H₅⁴⁺ as an even chain of five, lowest δ state: a lower bound from the local energy of a combination of Slater functions

An electron moves around these fixed nuclei, with positions (x, y, z) in bohr:
  1: charge 1 at (0, 0, −12)
  2: charge 1 at (0, 0, −6)
  3: charge 1 at (0, 0, 0)
  4: charge 1 at (0, 0, 6)
  5: charge 1 at (0, 0, 12)
E is the lowest level that is odd in x and y. In atomic units, without the constant repulsion between the nuclei, H = −∇²/2 + V, where V is the sum over the nuclei of −(charge)/(distance from the nucleus). The lowest such state is χ = xy times a positive function, as it has no nodes beyond those that its symmetry forces. Since ∇²χ = 0, ∇²(χf) = χΔf, where Δf = ∇²f + 2∇χ·∇f/χ.
A variational calculation with many Gaussians gives E ≈ −0.4455 (computed). The task is to prove a lower bound without a basis set.

Terms that are alike share a coefficient, and are written as sums:
  Σ is over all the nuclei
  Σ_A is over nuclei 1 and 5
  Σ_B is over nuclei 2 and 4
  Σ_C is over nucleus 3
  Σ_K is over the pairs (1, 2) and (5, 4), 6.0 apart
  Σ_L is over the pairs (2, 3) and (4, 3), 6.0 apart
Inside a sum, a is the electron's distance from the first nucleus and b from the second. So |∇a| = 1 and Δa = 6/a, and c = ∇a·∇b is the cosine of the angle between the directions to the two nuclei. Also r² = x² + y² + z².

For a positive function P, which may have cusps but no kink across a surface, the local energy of φ = χP is
  W = Hφ/φ = V − ΔP/(2P).
For any state ψ of this symmetry, integration by parts gives ⟨ψ|H − W|ψ⟩ = ∫|∇ψ − ψ∇φ/φ|²/2 ≥ 0, so E ≥ inf W (Barta's inequality). If P is a linear combination of fixed functions, W ≥ a given bound is one linear constraint on the coefficients for each point, so the best bound comes from linear programs, and needs no integrals. Only a few constraints are active. Adding a multiple of f to P changes W at the rate ((V − W)f − Δf/2)/P. The sum of these rates, weighted by the active constraints' Lagrange multipliers, is the rate at which the best bound starts to change, so it gives the coefficient's sign. The exception is an f that outgrows P far away, as a negative coefficient would then make P negative. Limits are for ε → 0⁺. Where W diverges, the constraint is that its leading coefficient is not negative, and the rates are those of that coefficient. The rates use the printed coefficients. Multipliers and optimized values are only computed. The multipliers add up to 1, apart from those where W diverges, and negligible ones are left out. “Proved” means that P > 0 and W ≥ the bound were verified for all configurations by interval arithmetic on boxes, with 1/r as a coordinate far away, and with each pole bounded through its coefficient. Proved bounds are rounded down, and the gaps and their percentages come from the bounds and E as printed.

Far away, W tends to −k²/2 if P falls off as exp(−kr), so the bound can only approach E if k ≤ √(−2E) ≈ 0.944. Start with equal orbitals on all the nuclei, P = Σ(exp(−0.83a)). At a nucleus, W has a pole with coefficient 2.49/P minus the charge. For one nucleus of each kind:
  nucleus 1: P ≈ 1.007, coefficient 1.473
  nucleus 2: P ≈ 1.014, coefficient 1.456
  nucleus 3: P ≈ 1.014, coefficient 1.456
No pole is negative, and E ≥ −0.524 is proved, which leaves a gap of 0.079 to the computed E. W is lowest at (5.7, 0, 2.8), 6.4 from nucleus 3, which is constraint (1).

Each new term comes from a scan of simple ones, with exponents and constants sized from the variational calculation. Every candidate in turn is added, with all the coefficients roughly optimized, and is set aside if that fails or makes them very large. One of the rest is picked by how close its bound comes to the computed E, with a penalty for a long formula. The other candidates shown are sampled afterwards, favouring those that gain, but leaving out any that beat it or nearly tie. Pairs of the candidates shown are tried too, though some may be skipped. A pair is kept only if it looks clearly better than those tried that include the term picked and have no tiny coefficient. The search also tries dropping a term that it added earlier. These tries are reported only when they are adopted.

Round 1. About 80 candidates are tried for a term βf, including these:
  f = exp(−0.83√(30 + r²)), Δf = (0.6889r²/(30 + r²) + 0.83r²/((30 + r²)√(30 + r²)) − 5.81/√(30 + r²)) exp(−0.83√(30 + r²)).
  f = Σ_B(a² exp(−1.5a)), Δf = Σ_B((14 − 15a + 2.25a²) exp(−1.5a)).
  f = Σ_C(exp(−0.83a)/(5 + a)), Δf = Σ_C((−4.98/(a(5 + a)) + 0.6889/(5 + a) − 6/(a(5 + a)²) + 1.66/(5 + a)² + 2/(5 + a)³) exp(−0.83a)).
  f = Σ_A(a³ exp(−0.83a)), Δf = Σ_A((24a − 9.96a² + 0.6889a³) exp(−0.83a)). It outgrows P far away, so β ≥ 0.
With all the coefficients optimized again:
  f | rate at (1) | best β | bound
  exp(−0.83√(30 + r²)) | 0.0080 | 7.9 | −0.502
  Σ_B(a² exp(−1.5a)) | −0.044 | −0.23 | −0.514
  Σ_C(exp(−0.83a)/(5 + a)) | −0.0014 | −3.5 | −0.518
  Σ_A(a³ exp(−0.83a)) | −0.49 | no gain (meaning under about 1% of what is left to gain)
Keep exp(−0.83√(30 + r²)), so that P = Σ(exp(−0.83a)) + β exp(−0.83√(30 + r²)).
With β = 8, E ≥ −0.503 is proved, which leaves a gap of 0.058.
At the optimum, the active constraint is:
  (1) (2.62, 0, 3.13), 3.9 from nucleus 4: multiplier 1

Round 2. About 80 candidates are tried for a term γf, including these:
  f = Σ_L(exp(−0.83a)/(20 + b)), Δf = Σ_L((−4.98/(a(20 + b)) + 0.6889/(20 + b) − 6/(b(20 + b)²) + 1.66c/(20 + b)² + 2/(20 + b)³) exp(−0.83a)).
  f = Σ_L(exp(−0.664a − 0.166b)), Δf = Σ_L((−3.984/a − 0.996/b + 0.027556(17 + 8c)) exp(−0.664a − 0.166b)).
  f = Σ_L(exp(−0.83a)/(5 + b)), Δf = Σ_L((−4.98/(a(5 + b)) + 0.6889/(5 + b) − 6/(b(5 + b)²) + 1.66c/(5 + b)² + 2/(5 + b)³) exp(−0.83a)).
  f = z² exp(−0.83√(30 + r²))/(30 + r²), Δf = (2/(30 + r²) − 9.13z²/((30 + r²)√(30 + r²)) − 22z²/(30 + r²)² + 0.6889r²z²/(30 + r²)² + 4.15r²z²/((30 + r²)²√(30 + r²)) + 8r²z²/(30 + r²)³) exp(−0.83√(30 + r²)).
With all the coefficients optimized again:
  f | rate at (1) | best γ | bound
  Σ_L(exp(−0.83a)/(20 + b)) | 0.00077 | 32 | −0.494
  Σ_L(exp(−0.664a − 0.166b)) | 0.049 | 3.2 | −0.482
  Σ_L(exp(−0.83a)/(5 + b)) | 0.0041 | 2.4 | −0.495
  z² exp(−0.83√(30 + r²))/(30 + r²) | 0.0019 | 27 | −0.484
Keep Σ_L(exp(−0.664a − 0.166b)), so that P = Σ(exp(−0.83a)) + β exp(−0.83√(30 + r²)) + γ Σ_L(exp(−0.664a − 0.166b)).
With γ = 3 and β = 12, E ≥ −0.483 is proved, which leaves a gap of 0.038.
At the optimum, the active constraints are:
  (1) (6.2, 0, 8.8), 6.8 from nucleus 4: multiplier 0.78
  (2) (7.1, 0, 3.3), 7.6 from nucleus 4: multiplier 0.22

Round 3. So far k = 0.83. Try other values in P = Σ(exp(−ka)) + β exp(−k√(30 + r²)) + γ Σ_L(exp(−0.8ka − 0.2kb)), optimizing the coefficients for each:
  k = 0.67: −0.491
  k = 0.75: −0.476
  k = 0.82: −0.479
  k = 0.83: −0.482
  k = 0.88: −0.504
  k = 0.94: −0.536
Keep k = 0.75, so that P = Σ(exp(−0.75a)) + β exp(−0.75√(30 + r²)) + γ Σ_L(exp(−0.6a − 0.15b)).
With γ = 3 and β = 10, E ≥ −0.477 is proved, which leaves a gap of 0.032.
At the optimum, the active constraint is:
  (1) (2.7, 0, 2.2), 3.5 from nucleus 3: multiplier 1

Round 4. About 80 candidates are tried for a term δf, including these:
  f = Σ_K(b exp(−0.75a)), Δf = Σ_K((6/b − 4.5b/a + 0.5625b − 1.5c) exp(−0.75a)). It outgrows P far away, so δ ≥ 0.
  f = Σ_B(exp(−0.75a)), Δf = Σ_B((0.5625 − 4.5/a) exp(−0.75a)).
  f = Σ_L((a² − b²) exp(−1.5a)), Δf = Σ_L((−15a + 9b²/a + 2.25a² − 2.25b² + 6bc) exp(−1.5a)).
  f = z² exp(−1.5√(30 + r²)), Δf = (2 + 2.25r²z²/(30 + r²) + 1.5r²z²/((30 + r²)√(30 + r²)) − 16.5z²/√(30 + r²)) exp(−1.5√(30 + r²)).
  f = Σ_B(a³ exp(−0.75a)), Δf = Σ_B((24a − 9a² + 0.5625a³) exp(−0.75a)). It outgrows P far away, so δ ≥ 0.
With all the coefficients optimized again:
  f | rate at (1) | best δ | bound
  Σ_K(b exp(−0.75a)) | −0.0029 | no gain
  Σ_B(exp(−0.75a)) | −0.012 | −0.60 | −0.470
  Σ_L((a² − b²) exp(−1.5a)) | 0.031 | 0.016 | −0.476
  z² exp(−1.5√(30 + r²)) | 0.00038 | 56 | −0.464
  Σ_B(a³ exp(−0.75a)) | −2.6 | no gain
Keep z² exp(−1.5√(30 + r²)), so that P = Σ(exp(−0.75a)) + β exp(−0.75√(30 + r²)) + γ Σ_L(exp(−0.6a − 0.15b)) + δz² exp(−1.5√(30 + r²)).
With δ = 60, γ = 1.7 and β = 12, E ≥ −0.4638 is proved, which leaves a gap of 0.018.
At the optimum, the active constraints are:
  (1) (5.6, 0, 3.6), 6.1 from nucleus 4: multiplier 0.55
  (2) (3.4, 0, 8.9), 4.5 from nucleus 4: multiplier 0.42
  (3) (3.9, 0, 0), 3.9 from nucleus 3: multiplier 0.03

Round 5. About 70 candidates are tried for a term ηf, including these:
  f = Σ_K((b − a) exp(−0.75b)), Δf = Σ_K((−6/a + 6/b − 6 + 4.5a/b − 0.5625a + 0.5625b + 1.5c) exp(−0.75b)).
  f = Σ_L(exp(−0.75a − 0.375b)), Δf = Σ_L((−4.5/a − 2.25/b + 0.140625(5 + 4c)) exp(−0.75a − 0.375b)).
  f = Σ_L(exp(−0.75a − 0.75b)), Δf = Σ_L((−4.5/a − 4.5/b + 1.125 + 1.125c) exp(−0.75a − 0.75b)).
  f = Σ_K(exp(−0.375a − 0.375b)), Δf = Σ_K((−2.25/a − 2.25/b + 0.28125(1 + c)) exp(−0.375a − 0.375b)).
  f = Σ_L(exp(−0.375a − 0.75b)), Δf = Σ_L((−2.25/a − 4.5/b + 0.140625(5 + 4c)) exp(−0.375a − 0.75b)).
With all the coefficients optimized again:
  f | rates at (1), (2), (3) | weighted sum | best η | bound
  Σ_K((b − a) exp(−0.75b)) | −0.00090, 0.22, 0.052 | 0.093 | 0.23 | −0.4596
  Σ_L(exp(−0.75a − 0.375b)) | −0.0012, −0.0017, −0.0017 | −0.0014 | −1.1 | −0.4622
  Σ_L(exp(−0.75a − 0.75b)) | −0.00036, −0.00014, −0.00063 | −0.00028 | −1.4 | −0.4633
  Σ_K(exp(−0.375a − 0.375b)) | −0.0027, 0.048, −0.0019 | 0.019 | 0.17 | −0.4617
  Σ_L(exp(−0.375a − 0.75b)) | −0.0016, −0.00047, −0.000059 | −0.0011 | −0.54 | −0.4631
Keep Σ_K((b − a) exp(−0.75b)), so that P = Σ(exp(−0.75a)) + β exp(−0.75√(30 + r²)) + γ Σ_L(exp(−0.6a − 0.15b)) + δz² exp(−1.5√(30 + r²)) + η Σ_K((b − a) exp(−0.75b)).
With η = 0.23, δ = 40, γ = 3.81 and β = 19, E ≥ −0.4598 is proved, which leaves a gap of 0.014.
At the optimum, the active constraints are:
  (1) (5, 0, 3.5), 5.6 from nucleus 4: multiplier 0.79
  (2) (3, 0, 0), 3.0 from nucleus 3: multiplier 0.19
  (3) (2.8, 0, 0.9), 2.9 from nucleus 3: multiplier 0.02
  (4) (ε, 0, 6), on nucleus 4: the coefficient of 1/ε in W, multiplier 0.00096

Round 6. About 70 candidates are tried for a term ζf, including these:
  f = z² exp(−0.75√(30 + r²))/(30 + r²), Δf = (2/(30 + r²) − 8.25z²/((30 + r²)√(30 + r²)) − 22z²/(30 + r²)² + 0.5625r²z²/(30 + r²)² + 3.75r²z²/((30 + r²)²√(30 + r²)) + 8r²z²/(30 + r²)³) exp(−0.75√(30 + r²)).
  f = Σ_L((a − b) exp(−0.75a)), Δf = Σ_L((6/a − 6/b − 6 + 4.5b/a + 0.5625a − 0.5625b + 1.5c) exp(−0.75a)).
  f = Σ_K((a + b) exp(−0.375a − 0.375b)), Δf = Σ_K((6/a + 6/b − 6 − 2.25a/b − 2.25b/a + 0.28125a + 0.28125b − 1.5c + 0.28125ac + 0.28125bc) exp(−0.375a − 0.375b)). It outgrows P far away, so ζ ≥ 0.
  f = Σ_B(a² exp(−1.5a)).
With all the coefficients optimized again:
  f | rates at (1), (2), (3), (4) | weighted sum | best ζ | bound
  z² exp(−0.75√(30 + r²))/(30 + r²) | 0.00046, −0.00065, −0.00040, −0.00099 | 0.00023 | 19 | −0.4559
  Σ_L((a − b) exp(−0.75a)) | 0.047, −0.0025, 0.0076, −8.4 | 0.029 | 0.084 | −0.4572
  Σ_K((a + b) exp(−0.375a − 0.375b)) | −0.022, −0.025, −0.028, −0.19 | −0.023 | no gain
  Σ_B(a² exp(−1.5a)) | −0.0096, −0.0052, −0.0067, −0.0000018 | −0.0087 | −0.67 | −0.4543
Keep Σ_B(a² exp(−1.5a)), so that P = Σ(exp(−0.75a)) + β exp(−0.75√(30 + r²)) + γ Σ_L(exp(−0.6a − 0.15b)) + δz² exp(−1.5√(30 + r²)) + η Σ_K((b − a) exp(−0.75b)) + ζ Σ_B(a² exp(−1.5a)).
With ζ = −0.66, η = 0.13, δ = 40, γ = 2.9 and β = 16.4, E ≥ −0.4546 is proved, which leaves a gap of 0.0091.
At the optimum, the active constraints are:
  (1) (4.3, 0, 3.1), 5.2 from nucleus 4: multiplier 0.54
  (2) (3.4, 0, 0), 3.4 from nucleus 3: multiplier 0.35
  (3) (3, 0, 4.7), 3.3 from nucleus 4: multiplier 0.09
  (4) (2.1, 0, 8.4), 3.2 from nucleus 4: multiplier 0.02

Round 7. About 70 candidates are tried for a term κf, including these:
  f = Σ_A(exp(−0.75a)/(20 + a)), Δf = Σ_A((−4.5/(a(20 + a)) + 0.5625/(20 + a) − 6/(a(20 + a)²) + 1.5/(20 + a)² + 2/(20 + a)³) exp(−0.75a)).
  f = z² exp(−0.75√(30 + r²))/(30 + r²).
  f = Σ_L((b − a) exp(−0.75b)), Δf = Σ_L((−6/a + 6/b − 6 + 4.5a/b − 0.5625a + 0.5625b + 1.5c) exp(−0.75b)).
  f = Σ_C(exp(−0.75a)/(20 + a)), Δf = Σ_C((−4.5/(a(20 + a)) + 0.5625/(20 + a) − 6/(a(20 + a)²) + 1.5/(20 + a)² + 2/(20 + a)³) exp(−0.75a)).
  f = Σ_K(exp(−0.15a − 0.6b)), Δf = Σ_K((−0.9/a − 3.6/b + 0.0225(17 + 8c)) exp(−0.15a − 0.6b)).
With all the coefficients optimized again:
  f | rates at (1), (2), (3), (4) | weighted sum | best κ | bound
  Σ_A(exp(−0.75a)/(20 + a)) | −0.000038, −0.0000082, −0.00013, −0.00072 | −0.000049 | −14 | −0.4538
  z² exp(−0.75√(30 + r²))/(30 + r²) | 0.00057, −0.00072, 0.00026, −0.00032 | 0.000073 | 2.8 | −0.4542
  Σ_L((b − a) exp(−0.75b)) | 0.074, −0.23, 0.090, 0.0054 | −0.032 | −0.37 | −0.4526
  Σ_C(exp(−0.75a)/(20 + a)) | −0.00030, 0.0012, −0.00050, −0.00010 | 0.00021 | 64 | −0.4521
  Σ_K(exp(−0.15a − 0.6b)) | −0.0053, −0.0050, 0.0083, 0.072 | −0.0024 | −0.56 | −0.4532
Keep Σ_C(exp(−0.75a)/(20 + a)), so that P = Σ(exp(−0.75a)) + β exp(−0.75√(30 + r²)) + γ Σ_L(exp(−0.6a − 0.15b)) + δz² exp(−1.5√(30 + r²)) + η Σ_K((b − a) exp(−0.75b)) + ζ Σ_B(a² exp(−1.5a)) + κ Σ_C(exp(−0.75a)/(20 + a)).
With κ = 60, ζ = −1.6, η = 0.5, δ = 125, γ = 13.4 and β = 67, E ≥ −0.4524 is proved, which leaves a gap of 0.0069.
At the optimum, the active constraints are:
  (1) (5, 0, 3.3), 5.7 from nucleus 4: multiplier 0.71
  (2) (3.4, 0, 0), 3.4 from nucleus 3: multiplier 0.21
  (3) (2.8, 0, 6.5), 2.8 from nucleus 4: multiplier 0.05
  (4) (2, 0, 9.2), 3.4 from nucleus 5: multiplier 0.03
  (5) (ε, 0, 6), on nucleus 4: the coefficient of 1/ε in W, multiplier 0.0012

Round 8. About 70 candidates are tried for a term νf, including these:
  f = Σ_K((a − b)² exp(−0.375a − 0.375b)), Δf = Σ_K((12(a − b)/a − 2.25(a − b)²/a − 12(a − b)/b − 2.25(a − b)²/b + 4(1 − c) + 0.28125(1 + c)(a − b)²) exp(−0.375a − 0.375b)).
  f = Σ_L(exp(−0.375a − 0.75b)).
  f = Σ_L((b² − a²) exp(−1.5b)), Δf = Σ_L((9a²/b − 15b − 2.25a² + 6ac + 2.25b²) exp(−1.5b)).
  f = z² exp(−0.75√(30 + r²))/(30 + r²).
  f = Σ_K(b exp(−0.75a)). It outgrows P far away, so ν ≥ 0.
With all the coefficients optimized again:
  f | rates at (1), (2), (3), (4), (5) | weighted sum | best ν | bound
  Σ_K((a − b)² exp(−0.375a − 0.375b)) | −0.0020, −0.010, 0.15, −0.42, 1.1 | −0.0073 | −0.034 | −0.4521
  Σ_L(exp(−0.375a − 0.75b)) | −0.00037, 0.00048, −0.00034, −0.00020, 0.00023 | −0.00018 | −3.7 | −0.4515
  Σ_L((b² − a²) exp(−1.5b)) | 0.013, 0.040, 0.0021, 0.00012, 0.0025 | 0.018 | 0.017 | −0.4519
  z² exp(−0.75√(30 + r²))/(30 + r²) | 0.00013, −0.00018, −0.000090, −0.00011, −0.00035 | 0.000046 | 38 | −0.4508
  Σ_K(b exp(−0.75a)) | −0.0016, −0.00040, −0.022, −0.16, −0.0091 | −0.0071 | no gain
Keep z² exp(−0.75√(30 + r²))/(30 + r²), so that P = Σ(exp(−0.75a)) + β exp(−0.75√(30 + r²)) + γ Σ_L(exp(−0.6a − 0.15b)) + δz² exp(−1.5√(30 + r²)) + η Σ_K((b − a) exp(−0.75b)) + ζ Σ_B(a² exp(−1.5a)) + κ Σ_C(exp(−0.75a)/(20 + a)) + νz² exp(−0.75√(30 + r²))/(30 + r²).
With ν = 40, κ = 50, ζ = −0.88, η = 0.37, δ = 40, γ = 8.84 and β = 57, E ≥ −0.4509 is proved, which leaves a gap of 0.0054.

In all, P = Σ(exp(−0.75a)) + 57 exp(−0.75√(30 + r²)) + 8.84 Σ_L(exp(−0.6a − 0.15b)) + 40z² exp(−1.5√(30 + r²)) + 0.37 Σ_K((b − a) exp(−0.75b)) − 0.88 Σ_B(a² exp(−1.5a)) + 50 Σ_C(exp(−0.75a)/(20 + a)) + 40z² exp(−0.75√(30 + r²))/(30 + r²)
gives E ≥ −0.4509. The gap is 1.2% of the binding energy, −E.